Weighted cluster bounds for the Hubbard model on a chain with four-rings and five sites per cell at n = 2/5

Spin-½ electrons move on an infinite one-dimensional lattice with sites A, B, C, D and E in each cell. Each cell's bonds, with the far end's cell offset in brackets, are of three types:
  α: A–C, A–E
  β: B–C, B–E, C–D, D–E
  γ: A–E(1), C–A(1)
Coordination numbers are 4 for A, C and E, and 2 for B and D.

  H = −Σ_bonds t T_ij + Σ_sites U d_i,

with T_ij = Σ_σ (c†_iσ c_jσ + h.c.), n_i = n_i↑ + n_i↓ and d_i = n_i↑ n_i↓. Here t = 1 and U = 8. There are n = 2/5 electrons per site, or 2 per cell, and e is the ground-state energy per site. How well do clusters of 2 to 8 sites, and stars, bound e from below?

Bounds are rounded outwards (lower ones down, upper ones up), and levels are rounded down unless marked “about”. Unless stated otherwise, gaps and percentages come from the printed numbers.

Single bonds. Sharing each site's terms equally among its bonds writes H − μ Σ n_i, with μ = −2.8, as a sum of two-site operators h.
  α, 2 per cell (1 = A, 2 = C): h = −T_12 + 2(d_1 + d_2) + 0.7(n_1 + n_2). With N = 0 to 4 electrons the lowest levels are 0, −0.3, 2.4 − √5 ≥ 0.1639, 3.1 and 6.8.
  β, 4 per cell (1 = B, 2 = C): h = −T_12 + 4 d_1 + 2 d_2 + 1.4 n_1 + 0.7 n_2. The levels are 0, 1.05 − 0.05√449 ≥ −0.0095, 0.9440, 6.15 − 0.05√1129 ≥ 4.4699 and 10.2.
  γ, 2 per cell (1 = A, 2 = E): the same h as α.
A cell has ⟨Σ n_i⟩ = 2, so e ≥ [2 × (−0.3) + 4 × (−0.0095) + 2 × (−0.3) − 2.8 × 2]/5 = −1.3676.

Stars. Give each site its own terms, with μ = −0.5, and half of each of its bonds. Its neighbours then enter through a single orbital 2, with hopping ½√(Σt²).
  A: Σt² = 4 × 1², so h = −T_12 + 8 d_1 + 0.5 n_1, with lowest levels 0, 0.25 − 0.25√17 ≥ −0.7808, −1.2698, 4.75 − 0.25√305 ≥ 0.3839 and 9 for N = 0 to 4.
  B and D: Σt² = 2 × 1², so h = −√0.5 T_12 + 8 d_1 + 0.5 n_1, with lowest levels 0, −0.5, −0.8206, 4.75 − 0.75√33 ≥ 0.4415 and 9 for N = 0 to 4.
  C and E: Σt² = 4 × 1², so h = −T_12 + 8 d_1 + 0.5 n_1, with lowest levels 0, 0.25 − 0.25√17 ≥ −0.7808, −1.2698, 4.75 − 0.25√305 ≥ 0.3839 and 9 for N = 0 to 4.
So e ≥ [−1.2698 + 2 × (−0.8206) + 2 × (−1.2698) − 0.5 × 2]/5 ≥ −1.2902.

Upper bounds come from trial states. Uncorrelated sites, filled at random so as to minimize just the on-site terms, have energy 0. A Hartree–Fock state (local spins up to 0.24, hardly any net spin) gives e ≤ −0.7664. Matrix-product states of bond dimension 16, 40 and 100 give e ≤ −0.9032, −0.9086 and −0.9092. A gap is the distance from a lower bound to −0.9092, relative to the energy 0.9092 gained over the uncorrelated sites.

Anderson's clusters. Averaging a ground state over the lattice's symmetries keeps its energy and gives equivalent terms equal means. The equivalent sites are B ~ D and C ~ E. So if a cluster operator h has the same total coefficient, for each type of term, as one cell of H − μ Σ n_i, then 5e − 2μ = ⟨h⟩, which is at least the lowest level λ of h over all sectors of particle number and Sᶻ. Each bound has its own best μ, and a cluster's means refer to a mixture of the lowest states of h with the right density. Several clusters (I, II, …) may share h, and then their λ add. In equal sharing, each of them counts once for every symmetric copy that it has per cell. The table gives the lower bound on e when each total is shared equally, and when the shares are optimized. Sites are named by position, so B1 is site B of cell 1.
row | sites | shape | bonds | largest sector | equal weights | optimized | gap | seconds
(a) | A0 B0 C0; A0 C0 E1 | path; path | 1α 1β; 1α 1γ | 9 | −1.3892 | −1.2331 | 36% | 0.1
(b) | A0 B0 C0; A0 B1 E1 | path; path | 1α 1β; 1β 1γ | 9 | −1.2308 | −1.2308 | 35% | <0.1
(c) | A0 B0 C0 E1 | path | 1α 1β 1γ | 36 | −1.2544 | −1.2044 | 32% | <0.1
(d) | A0 B0 C0 A1 | star | 1α 1β 1γ | 36 | −1.1789 | −1.1789 | 30% | <0.1
(e) | A0 B0 C0 E0 E1 | 4-ring, one dangling site | 2α 2β 1γ | 100 | −1.1555 | −1.1506 | 27% | 0.1
(f) | A0 B0 C0 D0 A1 | star | 1α 2β 1γ | 100 | −1.1650 | −1.1650 | 28% | <0.1
(g) | A0 B0 C0 D0 E0 E1 | three 4-rings, one dangling site | 2α 4β 1γ | 400 | −1.0767 | −1.0748 | 18% | 0.2
(h) | A0 B0 C0 D0 E0 A1 | three 4-rings, one dangling site | 2α 4β 1γ | 400 | −1.0642 | −1.0399 | 14% | 0.3
(i) | A0 B0 C0 D0 E0 A1 E1 | four 4-rings | 3α 4β 2γ | 1225 | −1.0041 | −0.9706 | 6.8% | 1
(j) | A0 A1 B1 C1 D1 E1 A2 | three 4-rings, two dangling sites | 2α 4β 2γ | 1225 | −1.0218 | −1.0161 | 12% | 0.8
(k) | A0 B0 C0 D0 E0 A1 B1 E1 | four 4-rings, one dangling site | 3α 5β 2γ | 4900 | −0.9971 | −0.9695 | 6.6% | 10
(l) | A0 C0 A1 B1 C1 D1 E1 E2 | four 4-rings, one dangling site | 3α 4β 3γ | 4900 | −1.0084 | −0.9561 | 5.2% | 8
With equal weights (c) and (l) each lose to some smaller cluster. Optimized, (i) with 7 sites beats every equal-weight row.

Number the sites as listed, from 1. Row (a) has bonds α 13, β 23 in I and α 12, γ 13 in II. Its optimized weights, at μ = −2.17, round to
  h on I = −0.8 T_13 − 4 T_23 + 1.95 d_1 + 16 d_2 + 4.66 d_3 + 0.15 n_1 + 4.34 n_2 + 2.9 n_3.
  h on II = −1.2 T_12 − 2 T_13 + 6.05 d_1 + 5.28 d_2 + 6.06 d_3 + 2.02 n_1 + 0.41 n_2 + 1.03 n_3.
With 0, 1, 2, … electrons the lowest levels are about 0.00, −0.838, −0.835, 1.28, 4.23, 15.90, 37.39 on I; 0.00, −0.990, −0.985, 1.12, 6.53, 14.45, 24.31 on II. The proved minima give e ≥ [−0.8379 − 0.9896 − 2.17 × 2]/5 = −1.2335. A separate certificate, not shown, has less rounded coefficients, and its own minima over all particle numbers give −1.2331.

Row (g) has bonds α 13 15, β 23 25 34 45, γ 16. Its optimized weights, at μ = −0.99, round to
  h = −2(T_13 + T_15)/2 − 4(T_23 + T_25 + T_34 + T_45)/4 − 2 T_16 + 8 d_1 + 16(d_2 + d_4)/2 + 12.77(d_3 + d_5)/2 + 3.23 d_6 + 0.99 n_1 + 1.98(n_2 + n_4)/2 + 1.14(n_3 + n_5)/2 + 0.84 n_6.
The levels are about 0.00, −2.01, −3.394, −3.393, −2.56, −1.00, 0.91, 6.27, 12.71, 20.09, 28.90, 39.10, 49.90. The proved minimum gives e ≥ [−3.3939 − 0.99 × 2]/5 ≥ −1.0748.

Row (h) has bonds α 13 15, β 23 25 34 45, γ 36. Its optimized weights, at μ = −0.49, round to
  h = −1.29 T_13 − 0.71 T_15 − 2.51(T_23 + T_34)/2 − 1.49(T_25 + T_45)/2 − 2 T_36 + 4.43 d_1 + 3.57 d_6 + 16(d_2 + d_4)/2 + 12.12 d_3 + 3.88 d_5 − 0.11 n_1 + 0.6 n_6 + 0.98(n_2 + n_4)/2 + 1.03 n_3 − 0.05 n_5.
The levels are about 0.00, −2.52, −4.220, −4.219, −3.72, −2.68, −1.24, 2.57, 7.08, 12.80, 20.85, 30.63, 44.90. The proved minimum gives e ≥ [−4.2196 − 0.49 × 2]/5 ≥ −1.0400. A separate certificate with less rounded coefficients gives −1.0399.

Row (i) has bonds α 13 15 67, β 23 25 34 45, γ 17 36. In its certificate, at μ = −0.68, h is the sum over rows of the coefficient times the average of the operators.
operators | equal share | mean at equal shares (uncertified) | optimized coefficient, rounded
T_ij on α bonds, total −2:
  T_13 | 1/3 | 0.73 | −0.76
  T_15 | 1/3 | 0.43 | −0.91
  T_67 | 1/3 | 0.74 | −0.33
T_ij on β bonds, total −4:
  T_23, T_34 | 1/2 | 0.65 | −2.71
  T_25, T_45 | 1/2 | 0.73 | −1.29
T_ij on γ bonds, total −2:
  T_17 | 1/2 | 0.72 | −0.77
  T_36 | 1/2 | 0.62 | −1.23
d_i on A, total 8:
  d_1 | 1/2 | 0.01 | 4.98
  d_6 | 1/2 | 0.01 | 3.02
d_i on C and E, total 16:
  d_3 | 1/3 | 0.02 | 10.79
  d_5 | 1/3 | 0.01 | 4.28
  d_7 | 1/3 | 0.01 | 0.93
n_i on A, total 0.68:
  n_1 | 1/2 | 0.42 | 0.47
  n_6 | 1/2 | 0.38 | 0.21
n_i on C and E, total 1.36:
  n_3 | 1/3 | 0.51 | 0.85
  n_5 | 1/3 | 0.48 | 0.12
  n_7 | 1/3 | 0.45 | 0.39
The terms that leave no choice add 16(d_2 + d_4)/2 + 1.36(n_2 + n_4)/2.
The levels are about 0.00, −2.07, −3.493, −3.493, −3.44, −2.97, −1.97, −0.32, 1.81, 5.61, 10.21, 16.15, 24.18, 34.00, 46.80. The proved minimum gives e ≥ [−3.4932 − 0.68 × 2]/5 ≥ −0.9707. A separate certificate with less rounded coefficients gives −0.9706. Equal weights let ⟨T_67⟩ exceed ⟨T_15⟩ by 0.31, and the optimum brings both to about 0.61.

Reweighting (i) gains 0.0335, or 35% of its gap at equal weights. By the unrounded bounds of separate runs, reweighting only T_ij gives 62% of that gain, only d_i gives 12% and only n_i gives 3%. Reweighting all but T_ij gives 12%, all but d_i gives 71% and all but n_i gives 91%.

The gap 0.0614 of (i) splits among the terms of H by the difference of their uncertified means:
term | coefficient per site | mean in the bound | in the best trial state | part of the gap
T_ij on α bonds | −0.4 | 0.60514 | 0.65550 | −0.020
T_ij on β bonds | −0.8 | 0.67171 | 0.70053 | −0.023
T_ij on γ bonds | −0.4 | 0.63687 | 0.37703 | 0.104
d_i on A | 1.6 | 0.00872 | 0.00758 | −0.002
d_i on B and D | 3.2 | 0.00380 | 0.00440 | 0.002
d_i on C and E | 3.2 | 0.01173 | 0.01186 | 0.0004

Result: −0.9561 ≤ e ≤ −0.9092, a gap of 5.2%. The lower bound comes from row (l), by a separate certificate that is not shown. The best mean-field energy found, −0.7664, is too high by 0.1428 to 0.1897.